Freezing one spin at a time: a lower bound for a 12-site piece of the triangular lattice in the Hubbard model

The sites, with one orbital each, lie on a triangular grid:

 1   2   3   4
   5   6   7   8   9
    10          11  12

The 20 nearest-neighbour bonds are 1–2–3–4, 5–6–7–8–9, 11–12, 1–5, 2–5, 2–6, 3–6, 3–7, 4–7, 4–8, 5–10, 6–10, 8–11, 9–11 and 9–12. The Hamiltonian is H = −t Σ hᵢⱼ + Σ εᵢnᵢ + U Σ nᵢ↑nᵢ↓, where hᵢⱼ = Σσ (c†ᵢσ cⱼσ + h.c.) hops along a bond. Here t = −1 and U = 1, so energies are in units of |t|. The site energy εᵢ is −1 on site 12, and 0 elsewhere.

We bound E₀, the lowest energy of this finite lattice model with six electrons, from below using only 12×12 matrices.

Bounds are rounded outwards (lower ones down, upper ones up), unless marked “about”. Gaps and percentages come from the printed numbers.

The one-electron levels are −2.2528, −1.9276, −1.7636, −1.3985, −1 (twice), −0.7075, 0.2030, 0.6512, 1.8002, 2.7054 and 3.6902, so six free electrons close a shell below a gap of 0.3651. Minimizing the one-body part and the interaction separately gives about −11.888. From above, the best determinant found, which breaks spin symmetry with |n↑ − n↓| up to 0.05, gives −10.9663 and a Lanczos vector of spin 0 over 48,400 determinants gives E₀ ≤ −11.0991, a correlation energy of 0.1328.

Every multiplet has a state with three electrons of each spin. Write H = H↑ + H↓, where H↑ has the up spins' one-body terms and half of the interaction. The down electrons don't move in H↑ (a Falicov–Kimball model), so its minimum is found by freezing them on three sites, raising those by 0.5, and filling the lowest three levels. H↓ has the same minimum. There are 220 patterns, in 175 symmetry classes, and all were bounded in interval arithmetic in <0.01 s. These are the lowest eight and the highest two. A bond is cut if just one of its ends holds a frozen electron.

frozen on | equivalent patterns | bonds cut | moving electrons there | energy ≥
{1, 9, 10} | 2 | 7 | 0.18 | −5.8300
{1, 5, 10} | 1 | 4 | 0.18 | −5.8185
{1, 5, 9} | 2 | 7 | 0.20 | −5.8021
{1, 4, 10} | 1 | 7 | 0.23 | −5.7998
{1, 9, 11} | 1 | 6 | 0.26 | −5.7979
{5, 9, 10} | 2 | 7 | 0.21 | −5.7972
{9, 10, 11} | 1 | 6 | 0.27 | −5.7918
{1, 4, 9} | 2 | 8 | 0.25 | −5.7844
{6, 8, 12} | 1 | 11 | 0.97 | −5.4001
{2, 6, 12} | 1 | 9 | 0.92 | −5.3858

With {1, 9, 10} frozen, the filled levels are −2.210, −1.881 and −1.739, and the next is −1.235. Before rounding, the filled levels add up to the table's first energy, so E₀ ≥ 2×(−5.8300) = −11.6600. That closes 29% of the distance from −11.888 to the upper bound and leaves 422% of the correlation energy.

Nothing yet makes the frozen and the moving electrons share one density, as the two spins do at Sᶻ = 0 in any multiplet. Adding Σ wᵢ(nᵢ↑ − nᵢ↓) to H↑ and subtracting it from H↓ leaves H unchanged, and keeps the halves mirror images. A moving electron now pays wᵢ and a frozen one −wᵢ. The table gives mean densities per spin and site for the pattern above, each rounded on its own, and tuned values of w, with w₁ = 0.

equivalent sites | frozen | moving | trial state | w
1 | 1 | 0.05 | 0.09 | 0
2 | 0 | 0.34 | 0.33 | 0.11
3 | 0 | 0.37 | 0.32 | 0.09
4 | 0 | 0.21 | 0.21 | 0.06
5 | 0 | 0.19 | 0.28 | 0.06
6 | 0 | 0.47 | 0.41 | 0.17
7 | 0 | 0.28 | 0.26 | 0.08
8 | 0 | 0.26 | 0.28 | 0.09
9, 11 | 1/2 | 0.13 | 0.14 | 0.03
10 | 1 | 0.05 | 0.12 | 0.01
12 | 0 | 0.51 | 0.41 | 0.16

lowest patterns now | bonds cut | filled levels' sum ≥ | Σw over the pattern | energy ≥
{6, 9, 12} | 8 | −5.2286 | 0.36 | −5.5886
{5, 7, 8} | 10 | −5.3585 | 0.23 | −5.5885
{5, 9, 10} | 7 | −5.4883 | 0.1 | −5.5883
{7, 9, 12} | 7 | −5.3174 | 0.27 | −5.5874
{5, 6, 10} | 5 | −5.3474 | 0.24 | −5.5874
{5, 7, 9} | 11 | −5.4172 | 0.17 | −5.5872

So E₀ ≥ 2×(−5.5886) = −11.1772, and the gap shrinks by 86%, to 59% of the correlation energy. For other U and electron numbers N the same steps give:

U | N | a lowest pattern at w = 0 | bonds cut | E₀ ≥ | with tuned w | E₀ ≤ (determinant)
−4 | 6 | {3, 6, 12} | 9 | −19.551 | −18.940 | −17.962
0.5 | 6 | {1, 9, 10} | 7 | −11.761 | −11.479 | −11.418
2 | 6 | {1, 9, 10} | 7 | −11.513 | −10.850 | −10.226
4 | 6 | {1, 9, 10} | 7 | −11.340 | −10.567 | −9.515
8 | 6 | {1, 9, 10} | 7 | −11.180 | −10.381 | −9.342
16 | 6 | {1, 9, 10} | 7 | −11.065 | −10.275 | −9.342
1 | 2 | {5} | 4 | −4.505 | −4.401 | −4.356
1 | 4 | {1, 5} | 4 | −8.294 | −8.086 | −7.909
1 | 8 | {1, 4, 9, 11} | 9 | −14.048 | −13.461 | −13.162
1 | 10 | {4, 7, 9, 10, 11} | 11 | −15.551 | −15.137 | −14.699
1 | 12 | {1, 3, 4, 6, 7, 10} | 8 | −16.473 | −15.919 | −15.508